Moment hierarchy for the spin-1/2 Heisenberg model on the triangle-decorated Shastry–Sutherland lattice, J = (1, 1, 1, 1, 1)

Spins 1/2 sit on the infinite Shastry–Sutherland lattice with an extra site joined to both ends of every bond. Its 2D cell has 14 sites (A1 to A4, B1 to B8, C1, C2), and A2(0,1) is A2 shifted by (0,1) cells. Each cell's 30 bonds form five symmetry classes:
class 1, J₁ = 1: A1–A2, A1–A2(0,1), A1–A3, A1–A3(−1,0), A2–A4, A2–A4(−1,0), A3–A4, A3–A4(0,1) (original bonds, making a connected net)
class 2, J₂ = 1: A1–B2, A1–B3, A2–B1, A2–B5, A3–B7, A3–B8, A4–B4(1,0), A4–B6 (making three-site paths)
class 3, J₃ = 1: A1–B5, A1–B8, A2–B3(0,−1), A2–B4, A3–B2(1,0), A3–B6(0,1), A4–B1, A4–B7 (making three-site paths)
class 4, J₄ = 1: A1–A4(−1,1), A2–A3 (original bonds, making dimers)
class 5, J₅ = 1: A1–C2, A2–C1, A3–C1, A4–C2(1,−1) (making three-site paths)
H = Σ J Sᵢ·Sⱼ counts each bond once, with ħ = 1. Bound the ground-state energy per site, e.

Bounds and proved ranges are rounded outwards (lower ends down, upper ends up). Gaps and percentages come from the printed numbers.

Let c₁, c₂, c₃, c₄, c₅ be the means of ⟨S·S⟩ over each class. Then e = (4/7)c₁ + (4/7)c₂ + (4/7)c₃ + (1/7)c₄ + (2/7)c₅. Adding angular momenta shows c₄ + 2c₅ ≥ −3/4 on a triangle (A1, C2, A4(−1,1)) and c₁ + c₂ + c₃ ≥ −3/4 on a triangle (A1, A2, B5). Multiplying by 1/7 and 4/7 and summing gives e ≥ −0.5358.

Any state bounds e from above. These repeat a unit along the given cell vectors, perhaps with commuting or disjoint gates on top, so that interval arithmetic can evaluate them on the infinite lattice.
optimized unit | repeated by | e ≤
28 unentangled spins | (1,0) (0,2) | −0.2664
14 spins with 30 commuting gates exp(−iθSᶻSᶻ), one a bond, in local axes | (1,0) (0,1) | −0.3599
one 14-site cluster | (1,0) (0,1) | −0.3793
two 14-site clusters joined by six 4-site gates | (1,1) (1,−1) | −0.4001

The matrix ⟨P†Q⟩ over any list of operators is positive semidefinite in every state. A ground state averaged over symmetries keeps its energy, so entries can be equated under translations and 8 point operations, and many vanish or coincide by spin symmetries and time reversal. Optimizing over the remaining entries, or moments, is a semidefinite program, whose dual certificate is verified in interval arithmetic. Lists are centred on A1, B1 and C1, with 1 included, and reach is the sum of an operator's sites' distances from the centre, in bonds. For example, with A1, A2, B2 as sites 0 to 2, the matrix's real part, summed over components, includes
P \ Q | S₀ | S₁ | S₂ | iS₀×S₁ | iS₀×S₂
S₀ | 3/4 | c₁ | c₂ | −c₁ | −c₂
S₁ | c₁ | 3/4 | ⟨S₁·S₂⟩ | c₁ | 0
S₂ | c₂ | ⟨S₁·S₂⟩ | 3/4 | 0 | c₂
iS₀×S₁ | −c₁ | c₁ | 0 | 3/8 − (1/2)c₁ | (1/2)⟨S₁·S₂⟩
iS₀×S₂ | −c₂ | 0 | c₂ | (1/2)⟨S₁·S₂⟩ | 3/8 − (1/2)c₂

rung | operators added (how many at each centre) | moments | e ≥ | relative gap to −0.4001 | uncertified c₁, c₂, c₃, c₄, c₅ | seconds
1 | Sᵢ to reach 1 (11+3+3) | 24 | −0.8036 | 101% | −0.37, −0.38, −0.38, −0.37, −0.38 | <0.1
2 | Sᵢ·Sⱼ on bonds to reach 4 (75+32+29) | 450 | −0.5358 | 34% | −0.13, −0.31, −0.31, −0.10, −0.33 | 0.1
3 | Sᵢ×Sⱼ on bonds to reach 3 (52+19+19) | 985 | −0.4776 | 19% | −0.07, −0.30, −0.30, −0.04, −0.31 | 0.6
4 | rank-2 SᵢSⱼ on bonds to reach 3 (52+19+19) | 985 | −0.4776 | 19% | −0.07, −0.30, −0.30, −0.04, −0.31 | 0.6
5 | three-spin products to reach 2 (180+4+4) | 1371 | −0.4367 | 9.1% | −0.07, −0.27, −0.27, −0.06, −0.27 | 3
6 | Sᵢ·Sⱼ on bonds to reach 7 (264+178+163); Sᵢ×Sⱼ on bonds to reach 6 (174+104+95); rank-2 SᵢSⱼ on bonds to reach 6 (174+104+95) | 4383 | −0.4360 | 9.0% | −0.07, −0.27, −0.27, −0.06, −0.28 | 68
Rank 2 is the symmetric traceless part of the tensor product. Three-spin products live on connected triples, as Sᵢ(Sⱼ·Sₖ) and Sᵢ·(Sⱼ×Sₖ). The levels of a five-arm star require 4c₁ + c₅ ≥ −1.75, but rung 1 has −1.86. Rung 2 has −0.85.

Starting from rung 5's −0.4367, each group of operators is either dropped or extended by one shell, and the extensions' gains were used to choose rung 6:
operators | e ≥ if dropped | next reach (how many) | moments | e ≥ if extended
Sᵢ | −0.4403 | 2 (39+18+17) | 2815 | −0.4365
Sᵢ·Sⱼ on bonds | −0.4370 | 5 (139+76+69) | 1799 | −0.4365
Sᵢ×Sⱼ on bonds | −0.4441 | 4 (75+32+29) | 1679 | −0.4366
rank-2 SᵢSⱼ on bonds | −0.4367 | 4 (75+32+29) | 1679 | −0.4367
three-spin products | −0.4776 | not run | – | –
Dropping three-spin products costs most, 0.0409 or 112% of that rung's gap. Adding Sᵢ·Sⱼ on bonds gained 0.2678 at first, but only 0.0003 of that is lost by dropping them now.

Rung 6 raises the −0.5358 worked out above to −0.4360, with a separate certificate that isn't printed. So −0.4360 ≤ e ≤ −0.4001, which is 0.1337 to 0.1696 below the unentangled state's −0.2664. Minimizing and maximizing a mean under rung 5 and e ≤ −0.4001 bounds it too.
symmetry-averaged mean | rung 6, uncertified | best trial state | proved range
c₁ | −0.068 | 0.064 | −0.253 to 0.115
c₂ | −0.271 | −0.311 | −0.457 to −0.026
c₃ | −0.271 | −0.312 | not run
c₄ | −0.060 | 0.058 | not run
c₅ | −0.275 | −0.310 | −0.465 to −0.035
S·S on A1–C1 (2 steps) | 0.085 | not run | ≥ −0.329
S·S on A1–B4(0,1) (2 steps) | 0.084 | not run | ≥ −0.240

At other values of the spin S, rung 5 and a state with commuting gates, its repeating unit and angles chosen afresh for each row, give these bounds, beside the rung's uncertified means, all divided by S²:
S | e/S² ≥ | e/S² ≤ | relative gap | c₁ | c₂ | c₃ | c₄ | c₅ | S·S on A1–C1
1 | −1.4504 | −1.2357 | 17% | −0.37 | −0.83 | −0.83 | −0.29 | −0.86 | 0.54
3/2 | −1.3196 | −1.1772 | 12% | −0.38 | −0.73 | −0.73 | −0.32 | −0.76 | 0.60
2 | −1.2538 | −1.1484 | 9.2% | −0.40 | −0.68 | −0.68 | −0.34 | −0.70 | 0.65
5/2 | −1.2147 | −1.1313 | 7.4% | −0.41 | −0.64 | −0.64 | −0.35 | −0.67 | 0.69
3 | −1.1889 | −1.1199 | 6.2% | −0.42 | −0.62 | −0.62 | −0.37 | −0.65 | 0.72